Building a superpotential for the attractive Hellmann potential, one function at a time

In the continuum in three dimensions, H = −½∇² + V(r) in atomic units, with V(r) = −(1 + 0.5e^(−0.2r))/r. Bound the lowest level E with ℓ = 0 and with ℓ = 1 by factorizing H. Errors are relative to the binding energy.

Bounds are rounded outwards (lower ones down, upper ones up). Errors come from the printed numbers, unless stated otherwise; those marked "under" are worst cases, rounded up.

For ℓ = 0 and any φ(r), let A = d/dr − 1/r + φ. On reduced radial functions H = ½A†A + L, where L = V + ½(φ′ + 2φ/r − φ²), so E ≥ inf L (Barta), as A†A ≥ 0. If the solution of Au = 0 has a finite norm and energy, it gives the upper bound ⟨L⟩. Maximizing inf L is a convex problem. Of 27 candidate terms, each step adds the one that does best and can be rounded and proved in interval arithmetic, with near ties going to the shorter formula. A few of the others, picked by rank, are compared with it, using unrounded and uncertified optima. The tables give each step's bounds, L at a few radii, and the time to round and prove the lower bound. Errors are measured from the middle of the node count's interval.

1. Alone, a constant leaves an error of 8.8%. Using 1/(5 + r) instead would make it 1.4 times as large, and using e^(−0.2r) instead would make it 1.6 times as large. With φ = 1.5, L = 0.5/r − 1.125 − 0.5e^(−0.2r)/r ≥ −1.125, tightest at r = ∞. Here u = r exp(−1.5r).
2. Adding 1/(5 + r) removes 97% of the error. That gain would be 99% as large with e^(−0.2r), 54% with 1/r and under 1% with r e^(−r). With φ = 1.439 + 0.325/(5 + r), L = 0.439/r − 1.0353605 − 0.5e^(−0.2r)/r + 0.325/(r(5 + r)) − 0.467675/(5 + r) − 0.2153125/(5 + r)² ≥ −1.0365, tightest at r ≈ 0.63. Here u = r (5 + r)^(−0.325) exp(−1.439r).
3. Adding r e^(−0.2r) removes 97% of the error. That gain would be 82% as large with e^(−r), 76% with r/(25 + r²) and under 1% with 1/r. With φ = 1.38 + 0.601/(5 + r) + 0.017184r e^(−0.2r), L = 0.38/r − 0.9522 − 0.5e^(−0.2r)/r + 0.025776e^(−0.2r) − 0.02543232r e^(−0.2r) + 0.601/(r(5 + r)) − 0.82938/(5 + r) − 0.000147644928r²e^(−0.4r) − 0.010327584r e^(−0.2r)/(5 + r) − 0.4811005/(5 + r)² ≥ −1.034266, tightest at r ≈ 0.40 and 1.6.
4. Adding e^(−r) removes 97% of the error. That gain would be 97% as large with r/(25 + r²). With φ = 1.431 + 0.35914/(5 + r) + 0.0054112r e^(−0.2r) − 0.002828e^(−r), φ′ = −0.35914/(5 + r)² + 0.00108224(5 − r)e^(−0.2r) + 0.002828e^(−r) and L ≥ −1.0342018, tightest at r ≈ 0.61 and 1.8.

A validated node count gives −1.03420009 < E < −1.03420008.
step | lower | error | upper | error | L(0.1) | L(0.44) | L(0.89) | L(1.6) | L(3) | time
1 | −1.125 | 8.8% | −1.034179 | 0.0020% | −1.026 | −1.029 | −1.033 | −1.039 | −1.050 | 4 ms
2 | −1.0365 | 0.22% | −1.0341980 | 0.00020% | −1.0091 | −1.0357 | −1.0359 | −1.0329 | −1.0288 | 30 ms
3 | −1.034266 | 0.0064% | −1.034200053 | 3.1×10⁻⁶% | −1.033309 | −1.034263 | −1.034216 | −1.034265 | −1.033402 | 70 ms
4 | −1.0342018 | 0.00017% | −1.034200082 | under 8×10⁻⁷% | −1.0341944 | −1.0342013 | −1.0342012 | −1.0342015 | −1.0341654 | 0.1 s

Refitting without one term multiplies the final unrounded error by 970 (a constant), 6500 (1/(5 + r)), 270 (r e^(−0.2r)) and 39 (e^(−r)). At step 3 the dual optimum (uncertified), the lowest-energy distribution that these terms can't rule out, puts probabilities 0.523 and 0.477 at r ≈ 0.434 and 1.65. Its ⟨r⟩ ≈ 1.01 and ⟨V⟩ ≈ −2.15 compare with the true 1.00 and −2.15.

For ℓ = 1, L = V + ½(φ′ + 4φ/r − φ²).

1. Alone, 1/(10 + r) leaves an error of 13%. Using e^(−0.1r) instead would make it 1.3 times as large, and using a constant instead would make it 2.9 times as large. With φ = 9/(10 + r), L = −1/r − 0.5e^(−0.2r)/r + 18/(r(10 + r)) − 45/(10 + r)² ≥ −0.234, tightest at r ≈ 2.4. Here u = r² (10 + r)⁻⁹.
2. Adding a constant removes 99% of the error. That gain would be 97% as large with r/(100 + r²). With φ = 1.28/(10 + r) + 0.6251, L = 0.2502/r − 0.195375005 − 0.5e^(−0.2r)/r + 2.56/(r(10 + r)) − 0.800128/(10 + r) − 1.4592/(10 + r)² ≥ −0.20804, tightest at r ≈ 2.4. Here u = r² (10 + r)^(−1.28) exp(−0.6251r).
3. Adding e^(−0.5r) removes 98% of the error. That gain would be 97% as large with 1/(5 + r). With φ = 1.342/(10 + r) + 0.621451 − 0.00565e^(−0.5r), L = 0.242902/r − 0.1931006727005 − 0.5e^(−0.2r)/r + 2.684/(r(10 + r)) − 0.833987242/(10 + r) − 0.0113e^(−0.5r)/r + 0.00492369815e^(−0.5r) − 1.571482/(10 + r)² + 0.0075823e^(−0.5r)/(10 + r) − 0.00001596125e^(−r) ≥ −0.2078464, tightest at r ≈ 2.4 and 5.9.

A validated node count gives −0.207842969 < E < −0.207842968.
step | lower | error | upper | error | L(0.7) | L(1.9) | L(3.2) | L(5.1) | L(9) | time
1 | −0.234 | 13% | −0.2024 | 2.6% | −0.039 | −0.228 | −0.227 | −0.195 | −0.140 | 8 ms
2 | −0.20804 | 0.095% | −0.20784286 | 0.000052% | −0.20465 | −0.20797 | −0.20796 | −0.20781 | −0.20794 | 30 ms
3 | −0.2078464 | 0.0017% | −0.2078429677 | under 7×10⁻⁷% | −0.2078068 | −0.2078446 | −0.2078450 | −0.2078452 | −0.2078009 | 80 ms

At step 2 the dual optimum (uncertified), the lowest-energy distribution that these terms can't rule out, puts probabilities 0.8322 and 0.1678 at r ≈ 2.407 and 11.36. Its ⟨r⟩ ≈ 3.91 and ⟨V⟩ ≈ −0.468 compare with the true 3.49 and −0.468.

These factorizations alone put the excitation energy between 0.8263536 and 0.8263589.